Quantum bond vibrations in a C₁₈H₁₄ skeleton with one four-membered ring and two six-membered rings

In a Su–Schrieffer–Heeger model without Coulomb terms, 18 π electrons in all, each of spin ½, move on 18 carbon atoms, bonded along 1–2–3–4–5–6–7–8–9–10–5, 7–12–13–14–15–16–17–18–13, 8–11–12. The one-electron matrix h has −t on each of the 20 bonds, and each t is the coordinate of its own untruncated oscillator, with the potential (t − 1)²/κ and the quantum ω. In units of an unstrained bond's hopping, κ = 0.4 and ω = 0.1. Enclose the ground energy E, counted from the free oscillators' zero-point energy.

Bounds are rounded outwards (lower ones down, upper ones up), and both terms of a bond's energy are rounded so as to lower it. The tables' gaps come from the printed numbers.

At t = 1, det(x + h) = (x − 1)²(x + 1)²(x¹⁴ − 18x¹² + 124x¹⁰ − 413x⁸ + 686x⁶ − 518x⁴ + 128x² − 4). The occupied Hückel levels are −2.497, −2.076, −1.841, −1.475, −1.216, −1.000, −1.000, −0.613, −0.191, which before rounding give −23.817. A Lewis structure that doubles 1–2, 3–4, 5–6, 7–12, 8–11, 9–10, 13–18, 14–15, 16–17, at t = 1.4, gives E ≤ −9·2.4 = −21.6.

At any geometry the electrons' energy is at least −tr|X|, with X = h − μ, and tr|X| ≤ tr(A + XA⁻¹X)/2 for every matrix A > 0. That is quadratic in the t's, so H lies above a set of softened harmonic oscillators. For μ = 0 and a diagonal A, each atom adds −A/2. A bond gains −ct², with c the mean of 1/A on its two atoms, and its ground energy is −c/(1 − κc) + (ω/2)(√(1 − κc) − 1).
A = 1.9, as in McClelland's bound, gives E ≥ −18·0.95 − 20(0.6667 + 0.0056) = −30.546. Better, take A = 1.4 on the one atom with one bond, 1.8 on the twelve atoms with two bonds and 2.2 on the five atoms with three bonds:
one bond of type 1–2: c = 40/63, 1 − κc = 47/63, energy −0.8511 − 0.0069
seven bonds of type 2–2: c = 5/9, 1 − κc = 7/9, energy −0.7143 − 0.006
nine bonds of type 2–3: c = 50/99, 1 − κc = 79/99, energy −0.633 − 0.0054
three bonds of type 3–3: c = 5/11, 1 − κc = 9/11, energy −0.5556 − 0.0048
So E ≥ −(1·1.4 + 12·1.8 + 5·2.2)/2 − 1·0.858 − 7·0.7203 − 9·0.6384 − 3·0.5604 = −30.3269.

From above, relaxing the bonds to t = 1 + κp, with p the bond order, moves the levels to −3.02, −2.59, −2.27, −1.86, −1.49, −1.27, −1.26, −0.85, −0.37, at an elastic cost of 3.101. From the unrounded levels, that determinant gives E ≤ −26.886, and mixing in states with one phonon and one electron–hole pair gives E ≤ −26.928 (50 ms). The unrounded levels' HOMO–LUMO gap goes from 0.381 to 0.748. The tables give upper minus lower bound relative to the upper bound's gain over Hückel, here 3.111. The choice A = |X|, with μ at the Fermi level, makes the inequality exact at one geometry. At the relaxed one its diagonal is 1.22, 1.73, 1.60, 1.59, 1.94, 1.61, 1.82, 1.82, 1.65, 1.59, 1.39, 1.76, 1.97, 1.62, 1.70, 1.65, 1.70, 1.62. The first two rows are worked above, and each later bound is a separate certificate with a full matrix A.
A | E ≥ | gap
a number | −30.546 | 116%
by number of bonds | −30.3269 | 109%
|X| with every t ≈ 1.24 | no bound: the oscillators are unstable | undefined
|X| at the relaxed geometry | −27.082 | 5.0%
optimized (9 ms) | −27.079 | 4.9%

At the relaxed geometry the comparison potential touches the true one and is convex, so for classical nuclei that geometry is the global minimum (to 10⁻⁶ in energy). The optimized A leaves frequencies of 0.57 to 0.91 times ω. Against the determinant it loses 0.193, 1.7% of that in the potential's minimum and 98.3% in zero-point energy, while the phonon admixture gains 0.042. Uncertified:
bonds | Hückel p | relaxed t | mean t in the lower bound
1–2 | 0.87 | 1.36 | 1.36
2–3 | 0.49 | 1.17 | 1.17
3–4 | 0.78 | 1.33 | 1.32
4–5 | 0.47 | 1.17 | 1.17
5–6 | 0.50 | 1.20 | 1.21
5–10 | 0.64 | 1.26 | 1.26
6–7 | 0.76 | 1.30 | 1.30
7–8 | 0.53 | 1.21 | 1.21
7–12 | 0.21 | 1.07 | 1.08
8–9 | 0.68 | 1.28 | 1.27
8–11 | 0.30 | 1.10 | 1.11
9–10 | 0.61 | 1.24 | 1.25
11–12 | 0.78 | 1.34 | 1.32
12–13 | 0.44 | 1.16 | 1.16
13–14, 13–18 | 0.59 | 1.24 | 1.24
14–15, 17–18 | 0.68 | 1.27 | 1.27
15–16, 16–17 | 0.65 | 1.26 | 1.26

one change | range of relaxed t | E ≥, relaxed A | E ≥, optimized A | E ≤ | gap
ω = 0.03 | as above | −26.946 | −26.945 | −26.899 | 1.5%
ω = 0.3 | as above | −27.473 | −27.445 | −26.999 | 14%
ω = 0.5 | as above | −27.863 | −27.791 | −27.059 | 23%
ω = 1 | as above | −28.840 | −28.597 | −27.178 | 42%
κ = 0.1 | 1.02 to 1.09 | −24.639 | −24.638 | −24.590 | 6.2%
κ = 0.2 | 1.04 to 1.18 | −25.455 | −25.454 | −25.367 | 5.6%
κ = 0.3 | 1.05 to 1.27 | −26.270 | −26.267 | −26.146 | 5.2%
κ = 1.2 | 1.14 to 2.13 | unstable | −33.591 | −33.272 | 3.4%
κ = 1.5 | 1.16 to 2.43 | unstable | −36.052 | −35.685 | 3.1%